Which of these steps are valid? Checking proposed lower bounds for the ²D energy of Ti¹⁷⁺

In Ti¹⁷⁺, N = 5 electrons move around a fixed nucleus of charge Z = 22. In atomic units their nonrelativistic Hamiltonian is H = Σ h_i + Σ 1/r_ij, with h = −½∇² − Z/r and the second sum over the 10 pairs. We bound E, the lowest energy with total spin S = 1/2, orbital angular momentum L = 2 and even parity, in the continuum and not just in a basis set. H conserves those and the z components of S and L, so we fix them all. States and levels of H always mean those of this sector. Working is shown rounded, but the final bounds have been verified in interval arithmetic from the exact integrals. Bounds on E are rounded outwards, and other bounds may be too. Some working uses unrounded values, so its last digits may not match, and a number printed as zero may only be small.

Shells and pairs
The levels of h are −Z²/2n², which is −242 for the K shell (1s) and −60.5 for the L shell (2s and 2p). Call everything orthogonal to them external, or X. There h ≥ −Z²/18 = −26.9. The lowest occupation of the shells is K²L³, with a one-electron energy of −(11/8)Z² = −665.5. Its only ²D term comes from the configuration 1s² 2s 2p². Call it Φ. Here are the hydrogenic pair states, with the mean number of pairs that Φ has in each.
pair | number | ⟨r₁₂⟩ | ⟨1/r₁₂⟩
1s² ¹S | 1 | 0.09943 | 13.75
1s2s ¹S | 1/2 | 0.2805 | 5.100
1s2s ³S | 3/2 | 0.2846 | 4.134
1s2p ¹P° | 1 | 0.2322 | 5.717
1s2p ³P° | 3 | 0.2446 | 4.966
2s² ¹S | 0 | 0.3848 | 3.309
2s2p ¹P° | 1/2 | 0.3058 | 4.211
2s2p ³P° | 3/2 | 0.4048 | 2.922
2p² ¹S | 0 | 0.3105 | 4.770
2p² ³P | 0 | 0.3281 | 3.609
2p² ¹D | 1 | 0.3211 | 4.073
The pairs 2s² ¹S and 2p² ¹S have the same symmetry. The element between them is 0.08580 for r₁₂.

The upper bound
Summed over the pairs, the repulsion is 13.75 + (1/2)·5.100 + (3/2)·4.134 + 5.717 + 3·4.966 + (1/2)·4.211 + (3/2)·2.922 + 4.073 = 53.7, so the hydrogenic state has the energy −611.8. With Z − q in place of Z in its orbitals, it has −(11/8)(Z² − q²) + 2.440(Z − q). That is least at q = 0.887, and gives E ≤ −612.9. Hydrogenic orbitals with the separate charges 21.6 for 1s, 20.6 for 2s and 19.7 for 2p, made orthogonal in order of n, give E ≤ −613.7.

A valid lower bound to start from
Bazley's inequality says that 1/r₁₂ ≥ Π(Π r₁₂ Π)⁻¹Π for any projector Π on pair states. For each pair we may choose Π according to where the other electrons are, since that commutes with everything that acts on the pair. Take Π to project on the KK, KL or LL pair states, whichever makes the number of K electrons 2. The resulting Hamiltonian conserves the occupation of the shells. With two K electrons, each pair within the K and L shells keeps a repulsion of 1/⟨r₁₂⟩. The exception is 2s² ¹S with 2p² ¹S, whose 2 × 2 matrix has to be inverted. That gives them 2.770 and 3.432, with −0.7652 between them. All other pairs keep nothing.

Φ keeps a repulsion of 10.06 + (1/2)·3.565 + (3/2)·3.513 + 4.307 + 3·4.088 + (1/2)·3.271 + (3/2)·2.470 + 3.114 = 42.1, which gives an energy of −623.4. Each other occupation that occurs in the sector has a floor under its energy.
occupation | one-electron energy ≥ | lowest term | repulsion kept | floor
K²L²X | −631.9 | 1s² 2s² with 1s² 2p² ¹S | 26.8 | −605.1
K²LX² | −598.3 | 1s² 2s ²S | 17.1 | −581.2
Of the remaining occupations that symmetry doesn't rule out, K²X³ has the lowest floor, −554.6.
So −623.4 ≤ E ≤ −613.7. Here, as exercises, are some proposals for other steps that a proof might take. We set them knowing the answers, and any of them may be wrong on purpose. An operator inequality has to hold in every state, so one test function can refute it, but only an argument can confirm it.

Proposal 1
For the pair state ψ = 1s² ¹S, use 1/r₁₂ ≥ w|ψ⟩⟨ψ| with w = 1/√(⟨r₁²⟩ + ⟨r₂²⟩), from the orbitals' mean square radii.
Check: Here w = 1/√(0.006198 + 0.006198) = 8.98. The sharpest test is the function f = r₁₂ψ, for which the left side is ⟨f|1/r₁₂|f⟩ = ⟨r₁₂⟩ = 0.0994 and the right side is w⟨r₁₂⟩² = 0.0888. So the step is valid, and follows from Bazley's inequality, which keeps 1/0.09943 = 10.1.

Proposal 2
Remove the angles, with 1/r₁₂ ≥ 0.5/max(r₁, r₂).
Check: The mean of 1/r₁₂ over directions is 1/max(r₁, r₂), which has the sum 55.0 in Φ. But the inequality has to hold in every direction. With the electrons on opposite sides at the same radius r, it needs 1/2r ≥ 0.5/r. That is the worst case, since r₁₂ ≤ r₁ + r₂ ≤ 2 max(r₁, r₂). So the step is valid, but it keeps only 0.5·55.0 = 27.5 in Φ.

Proposal 3
Let the pair state ψ = 2p² ¹D keep more, at the price of an attraction in every other pair state: 1/r₁₂ ≥ 3.63|ψ⟩⟨ψ| − κ(1 − |ψ⟩⟨ψ|), with κ = 3.
Check: This gives up 4.073 − 3.63 = 0.443 in ψ. Test it on f = [1 + c(r₁₂ − ⟨r₁₂⟩)]ψ, which keeps the electrons further apart and has ⟨ψ|f⟩ = 1. With u = ⟨r₁₂⟩⟨1/r₁₂⟩ − 1 = 0.308, its repulsion is ⟨1/r₁₂⟩ − 2cu + c²u⟨r₁₂⟩, and its weight outside ψ is c² times the variance of r₁₂, which is 0.0209. At the worst c, 1.91, we find that ψ must give up at least 0.308²/(0.308·0.321 + 3·0.0209) = 0.587. So the step is false. For a sufficient condition, the Schur complement shows that it is enough to give up 1/(1/Δ + κ/σ²), where Δ = ⟨1/r₁₂⟩ − 1/⟨r₁₂⟩ = 0.959 and σ² = 10.6 is the variance of 1/r₁₂. That comes to 0.754, so the step becomes valid with 3.31 in place of 3.63.

Proposal 4
Pay for the singularity with Hardy's inequality. For singlet pairs such as 1s2s ¹S, use −½∇₁² − ½∇₂² ≥ 0.5/r₁₂².
Check: The pair's kinetic energy is that of its centre of mass, which can be as small as we like, plus −∇² in the relative position. A singlet's relative motion has even angular momentum, at least l = 0. Writing its radial function as y(log r)/√r turns ⟨−∇² − c/r²⟩ into ∫[y′² + ((l + ½)² − c)y²], and y can vary as slowly as we like. So the limit is c = 0.25, and the step is false. That pair state alone wouldn't have told us, as its two sides are 302.5 and 33.1.

Proposal 5
Use the screened 2p orbitals of charge 19.7, with projector p, in place of the hydrogenic ones. For l = 1, bound the one-electron operator by h ≥ −59.84p − 39(1 − p).
Check: In the screened orbital itself ⟨h⟩ = −59.84, so no harm shows there. But h couples it to other orbitals. Its squared overlap with the true 2p is [4·19.7·22/41.7²]⁵ = 0.9849. In the true orbital the left side is −60.50, and the right side is −59.84·0.9849 − 39·0.0151 = −59.52. So the step is false. To find a valid coefficient, note that h + 39 has one negative level with l = 1, and that the next level of h is −26.89. So the mean of its inverse in the screened orbital is at most G = −0.9849/21.50 + 0.0151/12.11 = −0.04456. Since that is negative, h + 39 ≥ p/G. Any coefficient of p up to −39 + 1/G = −61.45 is therefore valid.

Proposal 6
Use Onsager's inequality, Σ 1/r_ij ≥ Σ (w∗σ)(r_i) − ½∫σ(w∗σ) − Nw(0)/2 for any charge σ, with w(r) = 1/max(r, 0.15).
Check: This w is at most 1/r. The argument also needs the w-energy of the electrons minus σ to be nonnegative, so the Fourier transform of w must be nonnegative. This w is the potential of a charged sphere, with the transform (4π/k²) sin(0.15k)/(0.15k). That is negative at k = 30, so the argument is false.

Proposal 7
Suppose that an outer electron feels the screening potential 4/(r + 0.034). Make its levels exactly solvable, with 4/(r + 0.034) ≥ 2.4/r − 0.029/r².
Check: Multiplied by r²(r + 0.034), this says that 1.60r² − 0.0526r + 0.000986 ≥ 0. That needs 0.0526 to be at most 2√(1.60·0.000986) = 0.0794. So the step is valid. The last term lowers (l + ½)² by 0.058, to 2.19 for l = 1. So the 2p level is at least −(22 − 2.4)²/2(0.5 + √2.19)², or −49.0.